The 5pσ level of FO¹⁶⁺ at R = 1.2 bohr

An electron in ℝ³ has H = −½Δ − 9/r_A − 8/r_B in atomic units, with A and B fixed 1.2 apart. In ξ = (r_A+r_B)/1.2 and η = (r_B−r_A)/1.2, 5pσ has axial angular momentum m = 0, 3 nodes in ξ and one node in η. We enclose the 5pσ eigenvalue E.

Bounds are rounded outwards (lower ones down, upper ones up). Gaps and percentages come from the printed numbers, unless stated otherwise.

At R = 0 the level is the 5p state of charge 17, at −289/50. 4sσ and 5pσ never cross, so at large R they end at −81/32 (n = 4 on A) and −2 (n = 4 on B), 5pσ with parabolic numbers n₁ = 3, n₂ = 0.

With E = −(25/18)p², 2r_Ar_B(H−E) splits into
X = −∂(ξ²−1)∂ + p²(ξ²−1) − 20.4ξ on ξ > 1 and Y = −∂(1−η²)∂ + p²(1−η²) − 1.2η on |η| < 1.
Let α be X's fourth eigenvalue, and β Y's second. Both grow with p, and they cancel at the p of 5pσ. So any p and λ with α ≥ λ ≥ −β prove E ≥ −(25/18)p², and the reverse inequalities prove the reverse.

For a lower bound take p = 1.9 and λ = −3.65, and put ν = 20.4/2p = 102/19 and x = 3.8(ξ−1). Expand in Laguerre functions, f = e^(−x/2) Σ cₖLₖ(x). X is the diagonal 7.6(k+1/2) − ν(ν−1) − 20.4, plus D†D with D = x d/dx + x/2 − 83/19. D†D is a sum of squares that link neighbouring k. Dropping the squares that reach k ≥ 5 can only lower X + 3.65. It leaves a diagonal tail ≥ 1.59 and this form, exact in the proof and rounded here:
−36.40c₀² − 28.80c₁² − 21.20c₂² − 13.60c₃² − 6.002c₄² + (4.368c₀ + c₁)² + (3.368c₁ + 2c₂)² + (2.368c₂ + 3c₃)² + (1.368c₃ + 4c₄)².
Gaussian elimination, here and below on the exact form, gives the pivots −17.3 (c₀), −15.4 (c₁), −8.64 (c₂), 3.12 (c₃), 0.386 (c₄). Each negative one counts an eigenvalue under λ, and with 3 negative pivots, α ≥ −3.65.

On series Σ (2l+1)uₗPₗ(η) of Legendre polynomials, Y − 3.65 has the form Σ [(2l+1)(l²+l−4.85)uₗ² + 1.2(l+1)(uₗ−uₗ₊₁)² + 3.61(l+1)(l+2)(uₗ−uₗ₊₂)²/(2l+3)]. Dropping the squares that reach l ≥ 5 leaves a tail ≥ 25.15 and this symmetric 5×5 band matrix:
l | diagonal | to l+1 | to l+2 | pivot
0 | −1.243 | −1.2 | −2.407 | −1.24
1 | −0.618 | −2.4 | −4.332 | 0.540
2 | 20.35 | −3.6 | −6.189 | 25.0
3 | 62.78 | −4.8 | – | 27.3
4 | 147.3 | – | – | 145
With one negative pivot, β ≥ 3.65 and E ≥ −(25/18)(1.9)² ≥ −5.014.

For an upper bound keep every square, but set the coefficients with k ≥ 5 or l ≥ 5 to zero, which can only raise α and β. At p = 1.89, λ = −3.8 and ν = 340/63, X + 3.8 gives
−36.55c₀² − 28.99c₁² − 21.43c₂² − 13.87c₃² − 6.309c₄² + (4.397c₀ + c₁)² + (3.397c₁ + 2c₂)² + (2.397c₂ + 3c₃)² + (1.397c₃ + 4c₄)² + (0.3968c₄)²,
with pivots −17.2 (c₀), −15.3 (c₁), −8.67 (c₂), 3.04 (c₃), −0.408 (c₄), so α < −3.8. Y − 3.8 gives Σ [(2l+1)(l²+l−5)uₗ² + 1.2(l+1)(uₗ−uₗ₊₁)² + 3.5721(l+1)(l+2)(uₗ−uₗ₊₂)²/(2l+3)]:
l | diagonal | to l+1 | to l+2 | pivot
0 | −1.419 | −1.2 | −2.381 | −1.42
1 | −1.113 | −2.4 | −4.287 | −0.0984
2 | 19.51 | −3.6 | −6.124 | 25.0
3 | 69.62 | −4.8 | – | 249
4 | 161.7 | – | – | 160
With 2 negative pivots, β < 3.8 and E < −4.961.

Keeping N Laguerre and L Legendre terms, and tuning p, gives these bounds on E. The spreads are the distances between the two bounds on α, and on β, at the true p.
N | L | α spread | β spread | lower | upper | gap/(−E) | time
0 | 0 | – | – | −7.96 | none | – | 4 ms
5 | 3 | 0.02 | 0.9 | −5.15 | −4.97 | 3.6% | 7 ms
5 | 5 | 0.02 | 0.009 | −4.9938 | −4.9885 | 0.11% | 6 ms
6 | 7 | 0.0003 | 9×10⁻⁶ | −4.992061 | −4.992009 | 0.0010% | 7 ms
8 | 7 | 9×10⁻⁷ | 9×10⁻⁶ | −4.9920502 | −4.9920485 | 3.4×10⁻⁵% | 6 ms
8 | 9 | 9×10⁻⁷ | 2×10⁻⁹ | −4.99204870 | −4.99204853 | 3.4×10⁻⁶% | 6 ms
The first row, with no squares, solves 14p + 10.2/p − 104.04/p² = 19.6. With long cuts but one whole group of squares omitted, the bound is −7.15 without D†D (43% too low), −5.29 without p²(1−η²) (6.0% too low) and −5.28 without 1.2(1−η) (5.8% too low).

Uncertified, the eigenfunctions of X and Y for 5pσ have ⟨ξ⟩ = 2.496, ⟨ξ²⟩ = 8.613, ⟨η⟩ = −0.461 and ⟨η²⟩ = 0.571. So ⟨1/r_A⟩ = (5/3)(2.496 − 0.461)/(8.613 − 0.571) = 0.422, ⟨1/r_B⟩ = (5/3)(2.496 + 0.461)/(8.613 − 0.571) = 0.613. Their unrounded values give ⟨−½Δ⟩ = 3.71 and, by the virial theorem, dE/dR = 1.1.

Changing the number of ξ nodes from 3, cuts that reach a gap of 0.01% before rounding give:
level | ξ, η nodes | p | N | L | E
2pσ | 0, 1 | 5.3 | 2 | 9 | [−39.526, −39.523]
3pσ | 1, 1 | 3.2 | 4 | 7 | [−13.794, −13.792]
4pσ | 2, 1 | 2.4 | 5 | 6 | [−7.6836, −7.6835]
5pσ | 3, 1 | 1.9 | 6 | 6 | [−4.9921, −4.9920]
6pσ | 4, 1 | 1.6 | 8 | 6 | [−3.5235, −3.5234]
Written as −289/(2(n−δ)²), their midpoints have the quantum defects δ ≈ 0.088, −0.237, −0.337, −0.380 and −0.404.